# Decoupling the two spins with squares of Cholesky vectors: one N=N bond and two lone pairs of diazirine

Diazirine (CH₂N₂, SMILES C1N=N1, with its heavy atoms numbered from the left). Bond lengths in Å: N2–N3 1.22. We keep 8 electrons in 6 localized RHF/cc-pVDZ orbitals, and freeze the other 14. Filled in the mean field: 1 = sp(N2), 2 = sp(N3), 3 = σ(N2–N3), 4 = π(N2–N3). Empty: 5 = π*(N2–N3), 6 = σ*(N2–N3). The exchange integrals (pq|pq) listed below are rounded up, to keep the repulsion positive.

H = Σ h_pq E_pq + ½ Σ (pq|rs) (E_pq E_rs − δ_qr E_ps), where E_pq = a†_p↑ a_q↑ + a†_p↓ a_q↓. It is defined by these rounded integrals, in millihartree, with h_pq = h_qp and (pq|rs) = (qp|rs) = (rs|pq). Any others are zero.
h11 = −3950, h22 = −3950, h33 = −5233, h44 = −4037, h55 = −3845, h66 = −3749, h12 = 33, h13 = −149, h16 = −201, h23 = −149, h26 = 201
(11|11) = 778, (11|22) = 284, (11|33) = 514, (11|44) = 468, (11|55) = 512, (11|66) = 536, (22|22) = 778, (22|33) = 514, (22|44) = 468, (22|55) = 512, (22|66) = 536, (33|33) = 885, (33|44) = 609, (33|55) = 599, (33|66) = 775, (44|44) = 540, (44|55) = 548, (44|66) = 581, (55|55) = 587, (55|66) = 603, (66|66) = 748
(12|12) = 1, (13|13) = 23, (14|14) = 39, (15|15) = 61, (16|16) = 45, (23|23) = 23, (24|24) = 39, (25|25) = 61, (26|26) = 45, (34|34) = 67, (35|35) = 24, (36|36) = 181, (45|45) = 171, (46|46) = 31, (56|56) = 41
(11|12) = −4, (11|13) = 16, (11|16) = −44, (11|23) = −11, (11|26) = −47, (11|36) = 130, (11|45) = 164, (22|12) = −4, (22|13) = −11, (22|16) = 47, (22|23) = 16, (22|26) = 44, (22|36) = −130, (22|45) = −164, (33|12) = −5, (33|13) = 6, (33|16) = 65, (33|23) = 6, (33|26) = −65, (44|12) = −5, (44|13) = 4, (44|16) = 33, (44|23) = 4, (44|26) = −33, (55|12) = −5, (55|13) = 2, (55|16) = 25, (55|23) = 2, (55|26) = −25, (66|12) = −5, (66|13) = −1, (66|16) = 43, (66|23) = −1, (66|26) = −43
(12|13) = −2, (12|16) = −3, (12|23) = −2, (12|26) = 3, (13|16) = 18, (13|23) = 2, (13|26) = −4, (13|36) = 28, (13|45) = 20, (14|15) = 47, (14|24) = −1, (14|25) = −4, (14|34) = 20, (14|35) = 14, (14|46) = 14, (14|56) = 12, (15|24) = 4, (15|25) = −12, (15|34) = 30, (15|35) = 11, (15|46) = 10, (15|56) = 20, (16|23) = 4, (16|26) = −1, (16|36) = −19, (16|45) = −25, (23|26) = −18, (23|36) = −28, (23|45) = −20, (24|25) = −47, (24|34) = 20, (24|35) = −14, (24|46) = −14, (24|56) = 12, (25|34) = −30, (25|35) = 11, (25|46) = 10, (25|56) = −20, (26|36) = −19, (26|45) = −25, (34|56) = 46, (35|46) = 27, (36|45) = 135

Proved bounds are rounded outwards, and the gaps between them come from the printed numbers. Means, estimates and other approximate numbers below are rounded one at a time, so a list of them can miss its exact total in the last digit, and one that shows as zero may just be small. The bounds and gains that are used to compare choices come from unrounded coefficients, so a proof with rounded ones can differ from them. Choices that are combined are tuned again together, so their gains do not simply add.

The aim is to bound the lowest energy E of 8 electrons from below. Every level has a state with four electrons of each spin. One spin then has 15 states, against 225 for both together. So the plan is to pay for the repulsion between opposite spins with squares, and to solve what is left for each spin exactly.

## A trial state

H is small enough to diagonalize numerically, so we use the ground state and its energy to choose a short trial state, allowing up to seven configurations and 26 determinants in all. For an upper bound, mix these configurations, where |22↑↓↑↓⟩ means a†_1↑ a†_1↓ a†_2↑ a†_2↓ a†_3↑ a†_4↓ a†_5↑ a†_6↓ acting on the vacuum, and so on:
φ1 = |222200⟩
φ2 = |222020⟩
φ3 = |22↑↑↓↓⟩ − 2|22↑↓↑↓⟩ + |22↑↓↓↑⟩ + |22↓↑↑↓⟩ − 2|22↓↑↓↑⟩ + |22↓↓↑↑⟩
φ4 = |220202⟩
φ5 = |202220⟩ + |022220⟩
φ6 = |2↑2↑↓↓⟩ − |2↑2↓↑↓⟩ − |2↓2↑↓↑⟩ + |2↓2↓↑↑⟩ + |↑22↑↓↓⟩ − |↑22↓↑↓⟩ − |↓22↑↓↑⟩ + |↓22↓↑↑⟩
φ7 = |202202⟩ + |022202⟩
The determinant |222200⟩ has the energy −2·3950 − 2·3950 − 2·5233 − 2·4037 + 778 + 778 + 885 + 540 + 4·284 + 4·514 + 4·468 + 4·514 + 4·468 + 4·609 − 2·1 − 2·23 − 2·39 − 2·23 − 2·39 − 2·67 = −20315. By the Slater–Condon rules, the lower triangle of ⟨φi|H + 20315|φj⟩ is
φ1: 0
φ2: 171, 741
φ3: 810, 534, 24180
φ4: 181, 0, 534, 2879
φ5: 122, 78, 0, 0, 2412
φ6: −240, −248, 1488, 0, −88, 12524
φ7: 90, 0, 0, 46, 82, −248, 4978
Take ψ = 200 φ1 − 36 φ2 − 6 φ3 − 11 φ4 − 8 φ5 + 3 φ6 − 3 φ7. Then ⟨ψ|H + 20315|ψ⟩ = −3136375 and ⟨ψ|ψ⟩ = 42067, so E ≤ −20315 − 3136375/42067 ≤ −20389.5.

## The repulsion between the spins

For one spin, let δn1 be the occupation of orbital 1 less its value in φ1, let T12 = a†_1 a_2 + a†_2 a_1, and so on, and let X_pq be δn_p for p = q and T_pq for p < q. Then
H = −8695 + H↑ + H↓ + C, with C = Σ (pq|rs) X_pq↑ X_rs↓.
Here H↑ has all the terms that act only on up electrons, along with the mean field of the down electrons in φ1, and likewise H↓. Eliminate δn6, since the δn add up to zero, and factorize C by Cholesky's method, each time taking the largest remaining diagonal element among the T that excite φ1. Stop at a limit of seven vectors. With the vectors rounded, and their weights lowered to keep the rest positive,
C = 174 L1↑ L1↓ + 72 L2↑ L2↓ + 60 L3↑ L3↓ + 58 L4↑ L4↓ + 41 L5↑ L5↓ + 39 L6↑ L6↓ + 26 L7↑ L7↓ + C′
L1 = T36 + 0.72 δn1 − 0.72 δn2 + 0.15 T13 − 0.1 T16 − 0.15 T23 − 0.1 T26 + 0.75 T45
L2 = T45 + 0.96 δn1 − 0.96 δn2 + 0.01 T13 − 0.16 T16 − 0.01 T23 − 0.16 T26 + 0.06 T36
L3 = T15 + 0.77 T14 + 0.07 T24 − 0.2 T25 + 0.49 T34 + 0.18 T35 + 0.16 T46 + 0.33 T56
L4 = T25 + 0.09 T14 − 0.79 T24 − 0.41 T34 + 0.22 T35 + 0.2 T46 − 0.27 T56
L5 = T16 − 1.53 δn1 − 0.47 δn2 + 0.53 δn3 − 0.24 δn4 − 0.43 δn5 − 0.07 T12 + 0.5 T13 + 0.03 T23 − 0.11 T26 − 0.02 T36 − 0.01 T45
L6 = T26 + 0.31 δn1 + 1.5 δn2 − 0.48 δn3 + 0.22 δn4 + 0.39 δn5 + 0.07 T12 + 0.02 T13 − 0.5 T23 − 0.02 T36 − 0.01 T45
L7 = T46 + 0.2 T14 + 0.01 T15 − 0.2 T24 + 0.01 T25 + 0.84 T35
Exact elimination shows that the matrix of C′ is positive too, so C′ is a sum of more such terms.

## The plain squares

The square (L↑ + L↓)² shows that L↑ L↓ ≥ −½ L↑² − ½ L↓². Using this for every term cancels the repulsion within each spin too, and leaves each spin the one-electron operator
F = −6119.5 − 335.5 δn1 − 335.5 δn2 − 790.5 δn3 − 310.5 δn4 + 24.5 δn5 + 561.5 δn6 + 7 T12 − 135 T13 − 31 T16 − 135 T23 + 31 T26
Its lowest eigenvalue, rounded down and checked in exact arithmetic, gives Onsager's bound, E ≥ −8695 − 2·6121.7 = −20938.4, which is about 548.9 below the upper bound. In φ1, each T_ia from a filled to an empty orbital has ⟨T_ia²⟩ = 1, so these squares have the mean Σ (ia|ia) = 61 + 45 + 61 + 45 + 24 + 181 + 171 + 31 = 619.

## Squares that nearly vanish

Let A be the anti-Hermitian partner of L, with a†_i a_a − a†_a a_i in place of each such T_ia, and no other terms. Then L + A annihilates φ1. For any w > 0 and any y,
w |L↑ + y A↑ + L↓/4w|² = ½ L↑ L↓ + w |L↑ + y A↑|² + L↓²/16w,
where |B|² = B†B, and the same square with the spins exchanged pays for the other half. The plain square has w = ¼ and y = 0. With y near 1, a larger w lowers φ1 less, but lowers the state that L excites more. Suppose that L has the weight K, and that the state excited by its first T lies Δ above φ1 in F. If nothing else mattered, the best values would be w = √(Δ² + K²)/4K and y = Δ/√(Δ² + K²), and would raise the bound by K + Δ − √(Δ² + K²).

That estimate takes each vector alone, and ignores all other states and terms. The last column is what each really adds to those above it, with every w and y tuned (computed, not proved).

| vector | K | Δ | estimated w | estimated gain | computed gain |
| --- | --- | --- | --- | --- | --- |
| L1 | 174 | 1352 | 2.0 | 162.8 | 212.9 |
| L2 | 72 | 335 | 1.2 | 64.4 | 40.3 |
| L3 | 60 | 360 | 1.5 | 55.0 | 28.9 |
| L4 | 58 | 360 | 1.6 | 53.4 | 60.1 |
| L5 | 41 | 897 | 5.5 | 40.1 | 36.3 |
| L6 | 39 | 897 | 5.8 | 38.2 | 34.9 |
| L7 | 26 | 872 | 8.4 | 25.6 | 35.8 |

Treat L1, L2, L3, L4, L5, L6 and L7, and keep the plain squares for the rest. Each spin is then left with the matrix F − Σ K (w |L + y A|² + L²/16w − ½ L²). Rounding can spoil the best w and y, so for a proof we tune them three times, with different safety margins, and keep the best rounded set.
Tuning gives (w, y) = (0.49, 0.79) for L1, (w, y) = (0.35, 0.67) for L2, (w, y) = (0.62, 0.96) for L3, (w, y) = (0.63, 0.95) for L4, (w, y) = (1.09, 1) for L5, (w, y) = (1.08, 1) for L6 and (w, y) = (1.4, 1.07) for L7. With one spin's occupations written in a row, the lowest diagonal elements of its matrix are then about
111100: −5894, 111010: −5878, 110110: −5430, 101110: −5848, 011110: −5849, 101011: −5561, 011011: −5569, 001111: −5570
Its lowest eigenvector has a weight of about 0.99 on the mean field, and its lowest eigenvalue is at least −5897.3. So E ≥ −8695 − 2·5897.3 = −20489.6.

The lower bound is at most 100.1 below the upper bound. Evaluating each nonnegative part in ψ shows where that slack lies.

| part | slack |
| --- | --- |
| the squares for L1 | 23.9 |
| the squares for L2 | 11.4 |
| the squares for L3 | 11.6 |
| the squares for L4 | 11.0 |
| the squares for L5 | 5.0 |
| the squares for L6 | 4.7 |
| the squares for L7 | 2.2 |
| the plain squares for the rest of C | 18.0 |
| each spin's matrix, above its lowest eigenvalue | 12.2 |
| rounding of the total and of the rows above | 0.1 |

We also tried measuring each X in the squares from a new centre, found by a numerical search. A proof with the new centres doesn't raise the bound, so keep the simpler one.

## Result

So −20489.6 ≤ E ≤ −20389.5 is proved for this Hamiltonian. The window is 100.1 millihartree wide, against the 74.5 by which the upper bound lies below the mean-field determinant. Diagonalizing in floating point gives E ≈ −20393.9, which isn't part of the proof.

# The same method for one N=N bond and two lone pairs of diazirine with its N2–N3 bond stretched to 1.40 Å

Diazirine (CH₂N₂, SMILES C1N=N1, with its heavy atoms numbered from the left), with its N2–N3 bond stretched from 1.22 to 1.40 Å. We keep 8 electrons in 6 localized RHF/cc-pVDZ orbitals, and freeze the other 14. Filled in the mean field: 1 = sp(N2), 2 = sp(N3), 3 = σ(N2–N3), 4 = π(N2–N3). Empty: 5 = π*(N2–N3), 6 = σ*(N2–N3). The exchange integrals (pq|pq) listed below are rounded up, to keep the repulsion positive.

H = Σ h_pq E_pq + ½ Σ (pq|rs) (E_pq E_rs − δ_qr E_ps), where E_pq = a†_p↑ a_q↑ + a†_p↓ a_q↓. It is defined by these rounded integrals, in units of 5 millihartree, with h_pq = h_qp and (pq|rs) = (qp|rs) = (rs|pq). Any others are zero.
h11 = −772, h22 = −772, h33 = −933, h44 = −748, h55 = −740, h66 = −745, h12 = 7, h13 = −46, h16 = −40, h23 = −46, h26 = 40
(11|11) = 155, (11|22) = 53, (11|33) = 98, (11|44) = 90, (11|55) = 99, (11|66) = 104, (22|22) = 155, (22|33) = 98, (22|44) = 90, (22|55) = 99, (22|66) = 104, (33|33) = 153, (33|44) = 109, (33|55) = 111, (33|66) = 139, (44|44) = 100, (44|55) = 103, (44|66) = 107, (55|55) = 112, (55|66) = 113, (66|66) = 138
(12|12) = 1, (13|13) = 6, (14|14) = 9, (15|15) = 13, (16|16) = 11, (23|23) = 6, (24|24) = 9, (25|25) = 13, (26|26) = 11, (34|34) = 10, (35|35) = 4, (36|36) = 38, (45|45) = 36, (46|46) = 6, (56|56) = 7
(11|12) = −1, (11|13) = 2, (11|16) = −8, (11|26) = −9, (11|36) = 30, (11|45) = 35, (22|12) = −1, (22|16) = 9, (22|23) = 2, (22|26) = 8, (22|36) = −30, (22|45) = −35, (33|12) = −2, (33|13) = 7, (33|16) = 13, (33|23) = 7, (33|26) = −13, (44|12) = −1, (44|13) = 3, (44|16) = 6, (44|23) = 3, (44|26) = −6, (55|12) = −1, (55|13) = 2, (55|16) = 5, (55|23) = 2, (55|26) = −5, (66|12) = −1, (66|13) = 4, (66|16) = 9, (66|23) = 4, (66|26) = −9
(12|13) = −1, (12|16) = −1, (12|23) = −1, (12|26) = 1, (13|16) = 6, (13|23) = 1, (13|26) = −1, (13|36) = 5, (13|45) = 3, (14|15) = 10, (14|25) = −1, (14|34) = 4, (14|35) = 2, (14|46) = 2, (14|56) = 2, (15|24) = 1, (15|25) = −2, (15|34) = 5, (15|35) = 2, (15|46) = 2, (15|56) = 3, (16|23) = 1, (16|26) = −1, (16|36) = −3, (16|45) = −4, (23|26) = −6, (23|36) = −5, (23|45) = −3, (24|25) = −10, (24|34) = 4, (24|35) = −2, (24|46) = −2, (24|56) = 2, (25|34) = −5, (25|35) = 2, (25|46) = 2, (25|56) = −3, (26|36) = −3, (26|45) = −4, (34|56) = 7, (35|46) = 4, (36|45) = 29

The aim is to bound the lowest energy E of 8 electrons from below. Every level has a state with four electrons of each spin. One spin then has 15 states, against 225 for both together.

## A trial state

H is small enough to diagonalize numerically, so we use the ground state and its energy to choose a short trial state, allowing up to seven configurations and 26 determinants in all. For an upper bound, mix these configurations, where |22↑↓↑↓⟩ means a†_1↑ a†_1↓ a†_2↑ a†_2↓ a†_3↑ a†_4↓ a†_5↑ a†_6↓ acting on the vacuum, and so on:
φ1 = |222200⟩
φ2 = |222020⟩
φ3 = |22↑↑↓↓⟩ − 2|22↑↓↑↓⟩ + |22↑↓↓↑⟩ + |22↓↑↑↓⟩ − 2|22↓↑↓↑⟩ + |22↓↓↑↑⟩
φ4 = |220202⟩
φ5 = |202220⟩ + |022220⟩
φ6 = |2↑2↑↓↓⟩ − |2↑2↓↑↓⟩ − |2↓2↑↓↑⟩ + |2↓2↓↑↑⟩ + |↑22↑↓↓⟩ − |↑22↓↑↓⟩ − |↓22↑↓↑⟩ + |↓22↓↑↑⟩
φ7 = |220022⟩
The determinant |222200⟩ has the energy −2·772 − 2·772 − 2·933 − 2·748 + 155 + 155 + 153 + 100 + 4·53 + 4·98 + 4·90 + 4·98 + 4·90 + 4·109 − 2·1 − 2·6 − 2·9 − 2·6 − 2·9 − 2·10 = −3817. By the Slater–Condon rules, the lower triangle of ⟨φi|H + 3817|φj⟩ is
φ1: 0
φ2: 36, 104
φ3: 174, 132, 3438
φ4: 38, 0, 132, 389
φ5: 26, 18, 0, 0, 472
φ6: −40, −40, 300, 0, −16, 1996
φ7: 0, 38, 174, 36, 0, 0, 495
Take ψ = 50 φ1 − 12 φ2 − 2 φ3 − 4 φ4 − 2 φ5 + φ6 + 2 φ7. Then ⟨ψ|H + 3817|ψ⟩ = −56240 and ⟨ψ|ψ⟩ = 2728, so E ≤ −3817 − 56240/2728 ≤ −3837.61.

## The repulsion between the spins

For one spin, let δn1 be the occupation of orbital 1 less its value in φ1, let T12 = a†_1 a_2 + a†_2 a_1, and so on, and let X_pq be δn_p for p = q and T_pq for p < q. Then
H = −1639 + H↑ + H↓ + C, with C = Σ (pq|rs) X_pq↑ X_rs↓.
Eliminate δn6, since the δn add up to zero, and factorize C by Cholesky's method, each time taking the largest remaining diagonal element among the T that excite φ1. Stop at a limit of seven vectors. With the vectors rounded, and their weights lowered to keep the rest positive,
C = 37.7 L1↑ L1↓ + 14.1 L2↑ L2↓ + 12.9 L3↑ L3↓ + 12.6 L4↑ L4↓ + 10.4 L5↑ L5↓ + 10.2 L6↑ L6↓ + 5.2 L7↑ L7↓ + C′
L1 = T36 + 0.79 δn1 − 0.79 δn2 + 0.13 T13 − 0.08 T16 − 0.13 T23 − 0.08 T26 + 0.76 T45
L2 = T45 + 0.87 δn1 − 0.87 δn2 − 0.05 T13 − 0.12 T16 + 0.05 T23 − 0.12 T26 + 0.02 T36
L3 = T15 + 0.77 T14 + 0.08 T24 − 0.15 T25 + 0.38 T34 + 0.15 T35 + 0.15 T46 + 0.23 T56
L4 = T25 + 0.04 T14 − 0.01 T15 − 0.77 T24 − 0.34 T34 + 0.18 T35 + 0.18 T46 − 0.2 T56
L5 = T16 − 1.25 δn1 − 0.37 δn2 + 0.38 δn3 − 0.28 δn4 − 0.38 δn5 − 0.09 T12 + 0.6 T13 + 0.07 T23 − 0.14 T26
L6 = T26 + 0.2 δn1 + 1.22 δn2 − 0.33 δn3 + 0.25 δn4 + 0.33 δn5 + 0.08 T12 + 0.02 T13 − 0.6 T23
L7 = T46 + 0.08 T14 + 0.02 T15 − 0.08 T24 + 0.01 T34 + 0.62 T35
Exact elimination shows that the matrix of C′ is positive too, so C′ is a sum of more such terms.

## The plain squares

The square (L↑ + L↓)² shows that L↑ L↓ ≥ −½ L↑² − ½ L↓². Using this for every term cancels the repulsion within each spin too, and leaves each spin the one-electron operator
F = −1155 − 77.5 δn1 − 77.5 δn2 − 125.5 δn3 − 55 δn4 − 8.5 δn5 + 57.5 δn6 − T12 − 27.5 T13 − 6 T16 − 27.5 T23 + 6 T26
Its lowest eigenvalue, rounded down and checked in exact arithmetic, gives Onsager's bound, E ≥ −1639 − 2·1155.54 = −3950.08, which is about 112.47 below the upper bound. In φ1, each T_ia from a filled to an empty orbital has ⟨T_ia²⟩ = 1, so these squares have the mean Σ (ia|ia) = 13 + 11 + 13 + 11 + 4 + 38 + 36 + 6 = 132.

## Squares that nearly vanish

The last column is what each really adds to those above it, with every w and y tuned (computed, not proved).

| vector | K | Δ | estimated w | estimated gain | computed gain |
| --- | --- | --- | --- | --- | --- |
| L1 | 37.7 | 183 | 1.2 | 33.86 | 41.12 |
| L2 | 14.1 | 46.5 | 0.9 | 12.01 | 5.41 |
| L3 | 12.9 | 69 | 1.4 | 11.70 | 3.93 |
| L4 | 12.6 | 69 | 1.4 | 11.46 | 11.63 |
| L5 | 10.4 | 135 | 3.3 | 10.00 | 9.03 |
| L6 | 10.2 | 135 | 3.3 | 9.82 | 9.10 |
| L7 | 5.2 | 112.5 | 5.4 | 5.08 | 4.74 |

Treat L1, L2, L3, L4, L5, L6 and L7, and keep the plain squares for the rest.
Tuning gives (w, y) = (0.38, 0.66) for L1, (w, y) = (0.29, 0.46) for L2, (w, y) = (0.51, 0.94) for L3, (w, y) = (0.52, 0.94) for L4, (w, y) = (0.94, 1) for L5, (w, y) = (0.92, 0.99) for L6 and (w, y) = (0.91, 1.11) for L7. With one spin's occupations written in a row, the lowest diagonal elements of its matrix are then about
111100: −1112.3, 111010: −1111.3, 101110: −1096.5, 011110: −1096.2, 111001: −1055.0, 101011: −1079.0, 011011: −1080.0, 001111: −1079.6
Its lowest eigenvector has a weight of about 0.00 on the mean field, and its lowest eigenvalue is at least −1113.17. So E ≥ −1639 − 2·1113.17 = −3865.34.

The lower bound is at most 27.73 below the upper bound.

| part | slack |
| --- | --- |
| the squares for L1 | 6.60 |
| the squares for L2 | 3.19 |
| the squares for L3 | 3.17 |
| the squares for L4 | 3.00 |
| the squares for L5 | 1.78 |
| the squares for L6 | 1.74 |
| the squares for L7 | 0.69 |
| the plain squares for the rest of C | 3.92 |
| each spin's matrix, above its lowest eigenvalue | 3.63 |
| rounding of the total and of the rows above | 0.01 |

We also tried measuring each X in the squares from a new centre, found by a numerical search. A proof with the new centres raises the bound by only about 0.86, so keep the simpler one.

## Result

So −3865.34 ≤ E ≤ −3837.61 is proved for this Hamiltonian. The window is 27.73 wide (about 139 millihartree), against the 20.61 by which the upper bound lies below the mean-field determinant. Diagonalizing in floating point gives E ≈ −3838.94, which isn't part of the proof.

# The same method for one N=N bond and two lone pairs of diazirine with its N2–N3 bond stretched to 1.80 Å

Diazirine (CH₂N₂, SMILES C1N=N1, with its heavy atoms numbered from the left), with its N2–N3 bond stretched from 1.22 to 1.80 Å. We keep 8 electrons in 6 localized RHF/cc-pVDZ orbitals, and freeze the other 14. Filled in the mean field: 1 = sp(N2), 2 = sp(N3), 3 = σ(N2–N3), 4 = π(N2–N3). Empty: 5 = π*(N2–N3), 6 = σ*(N2–N3). The exchange integrals (pq|pq) listed below are rounded up, to keep the repulsion positive.

H = Σ h_pq E_pq + ½ Σ (pq|rs) (E_pq E_rs − δ_qr E_ps), where E_pq = a†_p↑ a_q↑ + a†_p↓ a_q↓. It is defined by these rounded integrals, in millihartree, with h_pq = h_qp and (pq|rs) = (qp|rs) = (rs|pq). Any others are zero.
h11 = −3702, h22 = −3702, h33 = −3879, h44 = −3337, h55 = −3451, h66 = −3527, h12 = 18, h13 = −202, h16 = −165, h23 = −202, h26 = 165
(11|11) = 770, (11|22) = 237, (11|33) = 451, (11|44) = 425, (11|55) = 470, (11|66) = 490, (22|22) = 770, (22|33) = 451, (22|44) = 425, (22|55) = 470, (22|66) = 490, (33|33) = 574, (33|44) = 458, (33|55) = 477, (33|66) = 554, (44|44) = 445, (44|55) = 473, (44|66) = 465, (55|55) = 519, (55|66) = 504, (66|66) = 584
(12|12) = 1, (13|13) = 40, (14|14) = 46, (15|15) = 61, (16|16) = 60, (23|23) = 40, (24|24) = 46, (25|25) = 61, (26|26) = 60, (34|34) = 28, (35|35) = 16, (36|36) = 186, (45|45) = 194, (46|46) = 19, (56|56) = 24
(11|12) = −4, (11|13) = 8, (11|16) = −18, (11|23) = 9, (11|26) = −36, (11|36) = 178, (11|45) = 191, (22|12) = −4, (22|13) = 9, (22|16) = 36, (22|23) = 8, (22|26) = 18, (22|36) = −178, (22|45) = −191, (33|12) = −3, (33|13) = 33, (33|16) = 45, (33|23) = 33, (33|26) = −45, (44|12) = −3, (44|13) = 15, (44|16) = 23, (44|23) = 15, (44|26) = −23, (55|12) = −4, (55|13) = 11, (55|16) = 18, (55|23) = 11, (55|26) = −18, (66|12) = −4, (66|13) = 21, (66|16) = 31, (66|23) = 21, (66|26) = −31
(12|13) = −2, (12|16) = −3, (12|23) = −2, (12|26) = 3, (13|16) = 46, (13|23) = 5, (13|26) = −5, (13|36) = 14, (13|45) = 5, (14|15) = 52, (14|24) = 1, (14|25) = −3, (14|34) = 11, (14|35) = 6, (14|46) = 7, (14|56) = 7, (15|24) = 3, (15|25) = −6, (15|34) = 13, (15|35) = 4, (15|46) = 5, (15|56) = 8, (16|23) = 5, (16|26) = −4, (16|36) = −8, (16|45) = −15, (23|26) = −46, (23|36) = −14, (23|45) = −5, (24|25) = −52, (24|34) = 11, (24|35) = −6, (24|46) = −7, (24|56) = 7, (25|34) = −13, (25|35) = 4, (25|46) = 5, (25|56) = −8, (26|36) = −8, (26|45) = −15, (34|56) = 23, (35|46) = 17, (36|45) = 157

The aim is to bound the lowest energy E of 8 electrons from below. Every level has a state with four electrons of each spin. One spin then has 15 states, against 225 for both together.

## A trial state

H is small enough to diagonalize numerically, so we use the ground state and its energy to choose a short trial state, allowing up to seven configurations and 26 determinants in all. For an upper bound, mix these configurations, where |22↑↓↑↓⟩ means a†_1↑ a†_1↓ a†_2↑ a†_2↓ a†_3↑ a†_4↓ a†_5↑ a†_6↓ acting on the vacuum, and so on:
φ1 = |222200⟩
φ2 = |222020⟩
φ3 = |220202⟩
φ4 = |22↑↑↓↓⟩ − 2|22↑↓↑↓⟩ + |22↑↓↓↑⟩ + |22↓↑↑↓⟩ − 2|22↓↑↓↑⟩ + |22↓↓↑↑⟩
φ5 = |220022⟩
φ6 = |202202⟩ + |022202⟩
φ7 = |202220⟩ + |022220⟩
The determinant |222200⟩ has the energy −2·3702 − 2·3702 − 2·3879 − 2·3337 + 770 + 770 + 574 + 445 + 4·237 + 4·451 + 4·425 + 4·451 + 4·425 + 4·458 − 2·1 − 2·40 − 2·46 − 2·40 − 2·46 − 2·28 = −17295. By the Slater–Condon rules, the lower triangle of ⟨φi|H + 17295|φj⟩ is
φ1: 0
φ2: 194, 246
φ3: 186, 0, 992
φ4: 942, 804, 804, 9852
φ5: 0, 186, 194, 942, 1284
φ6: 120, 0, 80, 0, 0, 2786
φ7: 122, 92, 0, 0, 0, 48, 2224
Take ψ = 100 φ1 − 42 φ2 − 14 φ3 − 5 φ4 + 11 φ5 − 3 φ6 − 3 φ7. Then ⟨ψ|H + 17295|ψ⟩ = −2016698 and ⟨ψ|ψ⟩ = 12417, so E ≤ −17295 − 2016698/12417 ≤ −17457.4.

## The repulsion between the spins

For one spin, let δn1 be the occupation of orbital 1 less its value in φ1, let T12 = a†_1 a_2 + a†_2 a_1, and so on, and let X_pq be δn_p for p = q and T_pq for p < q. Then
H = −7453 + H↑ + H↓ + C, with C = Σ (pq|rs) X_pq↑ X_rs↓.
Eliminate δn6, since the δn add up to zero, and factorize C by Cholesky's method, each time taking the largest remaining diagonal element among the T that excite φ1. Stop at a limit of seven vectors. With the vectors rounded, and their weights lowered to keep the rest positive,
C = 188 L1↑ L1↓ + 62 L2↑ L2↓ + 60 L3↑ L3↓ + 59 L4↑ L4↓ + 56 L5↑ L5↓ + 57 L6↑ L6↓ + 18 L7↑ L7↓ + C′
L1 = T45 + 0.98 δn1 − 0.98 δn2 + 0.03 T13 − 0.08 T16 − 0.03 T23 − 0.08 T26 + 0.81 T36
L2 = T36 + 0.46 δn1 − 0.46 δn2 + 0.15 T13 + 0.07 T16 − 0.15 T23 + 0.07 T26 + 0.08 T45
L3 = T15 + 0.85 T14 + 0.05 T24 − 0.1 T25 + 0.21 T34 + 0.07 T35 + 0.08 T46 + 0.13 T56
L4 = T25 + 0.03 T14 − 0.86 T24 − 0.19 T34 + 0.07 T35 + 0.09 T46 − 0.12 T56
L5 = T16 − 0.62 δn1 − 0.13 δn2 + 0.24 δn3 − 0.14 δn4 − 0.22 δn5 − 0.05 T12 + 0.78 T13 + 0.09 T23 − 0.09 T26 − 0.01 T45
L6 = T26 + 0.08 δn1 + 0.61 δn2 − 0.22 δn3 + 0.13 δn4 + 0.2 δn5 + 0.05 T12 − 0.02 T13 − 0.01 T16 − 0.78 T23 − 0.01 T45
L7 = T46 + 0.15 T14 + 0.01 T15 − 0.15 T24 + 0.01 T25 + 0.9 T35
Exact elimination shows that the matrix of C′ is positive too, so C′ is a sum of more such terms.

## The plain squares

The square (L↑ + L↓)² shows that L↑ L↓ ≥ −½ L↑² − ½ L↓². Using this for every term cancels the repulsion within each spin too, and leaves each spin the one-electron operator
F = −5249.5 − 425 δn1 − 425 δn2 − 453 δn3 − 220 δn4 − 108.5 δn5 + 4.5 δn6 − 4 T12 − 95 T13 − 15.5 T16 − 95 T23 + 15.5 T26
Its lowest eigenvalue, rounded down and checked in exact arithmetic, gives Onsager's bound, E ≥ −7453 − 2·5250.7 = −17954.4, which is about 497.0 below the upper bound. In φ1, each T_ia from a filled to an empty orbital has ⟨T_ia²⟩ = 1, so these squares have the mean Σ (ia|ia) = 61 + 60 + 61 + 60 + 16 + 186 + 194 + 19 = 657.

## Squares that nearly vanish

The last column is what each really adds to those above it, with every w and y tuned (computed, not proved).

| vector | K | Δ | estimated w | estimated gain | computed gain |
| --- | --- | --- | --- | --- | --- |
| L1 | 188 | 111.5 | 0.3 | 80.9 | 132.0 |
| L2 | 62 | 457.5 | 1.9 | 57.8 | 44.2 |
| L3 | 60 | 316.5 | 1.3 | 54.4 | 4.4 |
| L4 | 59 | 316.5 | 1.4 | 53.5 | 39.8 |
| L5 | 56 | 429.5 | 1.9 | 52.4 | 42.1 |
| L6 | 57 | 429.5 | 1.9 | 53.2 | 49.1 |
| L7 | 18 | 224.5 | 3.1 | 17.3 | 13.6 |

Treat L1, L2, L4, L5, L6 and L7, and keep the plain squares for the rest.
Tuning gives (w, y) = (0.27, 0.38) for L1, (w, y) = (0.63, 0.89) for L2, (w, y) = (0.37, 0.34) for L4, (w, y) = (0.77, 1.04) for L5, (w, y) = (0.8, 0.94) for L6 and (w, y) = (0.62, 1.11) for L7. With one spin's occupations written in a row, the lowest diagonal elements of its matrix are then about
111100: −5103, 111010: −5094, 111001: −5055, 101101: −4960, 011101: −4953, 110011: −4981, 101011: −4991, 011011: −4978
Its lowest eigenvector has a weight of about 0.00 on the mean field, and its lowest eigenvalue is at least −5106.9. So E ≥ −7453 − 2·5106.9 = −17666.8.

The lower bound is at most 209.4 below the upper bound.

| part | slack |
| --- | --- |
| the squares for L1 | 38.7 |
| the squares for L2 | 6.4 |
| the squares for L4 | 39.0 |
| the squares for L5 | 9.6 |
| the squares for L6 | 9.5 |
| the squares for L7 | 5.1 |
| the plain squares for the rest of C | 79.6 |
| each spin's matrix, above its lowest eigenvalue | 21.4 |
| rounding of the total and of the rows above | 0.1 |

## Recentring

Each spin can now move away from the mean field without paying for the repulsion between the two spins' displacements. To make it pay, measure each X from a new centre x. Then
C = Σ (pq|rs) [(X↑ − x)_pq (X↓ − x)_rs + x_pq (X↑ + X↓ − x)_rs].
Treat the first term as before, with the same A, and give each spin its own linear term and half of the constant. The best centres are the means of the X in the lowest state, or mixture of states, that results.

In the present eigenvector, the largest means are about −1.00 for δn4, 1.00 for δn5 and 0.95 for δn6. With every vector treated, and the centres tuned to suit, going back to the plain square would lose about 38.8 for L3 (computed, not proved). So treat L3 too. For that choice, a numerical search leads to the centres −0.02 for δn1, −0.02 for δn2, −0.03 for δn3, −0.45 for δn4, 0.45 for δn5, 0.07 for δn6, −0.04 for T12, 0.04 for T13, 0.02 for T16, 0.04 for T23 and −0.02 for T26.
Tuning gives (w, y) = (0.27, 0.33) for L1, (w, y) = (0.67, 0.91) for L2, (w, y) = (0.38, 0.94) for L3, (w, y) = (0.37, 0.94) for L4, (w, y) = (0.75, 0.97) for L5, (w, y) = (0.74, 0.96) for L6 and (w, y) = (0.62, 1.1) for L7. With one spin's occupations written in a row, the lowest diagonal elements of its matrix are then about
111100: −5082, 111010: −5080, 011110: −4944, 111001: −5014, 110011: −4953, 101011: −5000, 011011: −5002, 001111: −4942
Its lowest eigenvector has a weight of about 0.00 on the mean field, and its lowest eigenvalue is at least −5084.6. So E ≥ −7453 − 2·5084.6 = −17622.2.

The lower bound is at most 164.8 below the upper bound.

| part | slack |
| --- | --- |
| the squares for L1 | 44.7 |
| the squares for L2 | 6.5 |
| the squares for L3 | 23.2 |
| the squares for L4 | 23.2 |
| the squares for L5 | 10.0 |
| the squares for L6 | 10.1 |
| the squares for L7 | 5.1 |
| the plain squares for the rest of C | 24.4 |
| each spin's matrix, above its lowest eigenvalue | 17.6 |

## Result

So −17622.2 ≤ E ≤ −17457.4 is proved for this Hamiltonian. The window is 164.8 millihartree wide, against the 162.4 by which the upper bound lies below the mean-field determinant. Diagonalizing in floating point gives E ≈ −17464.3, which isn't part of the proof.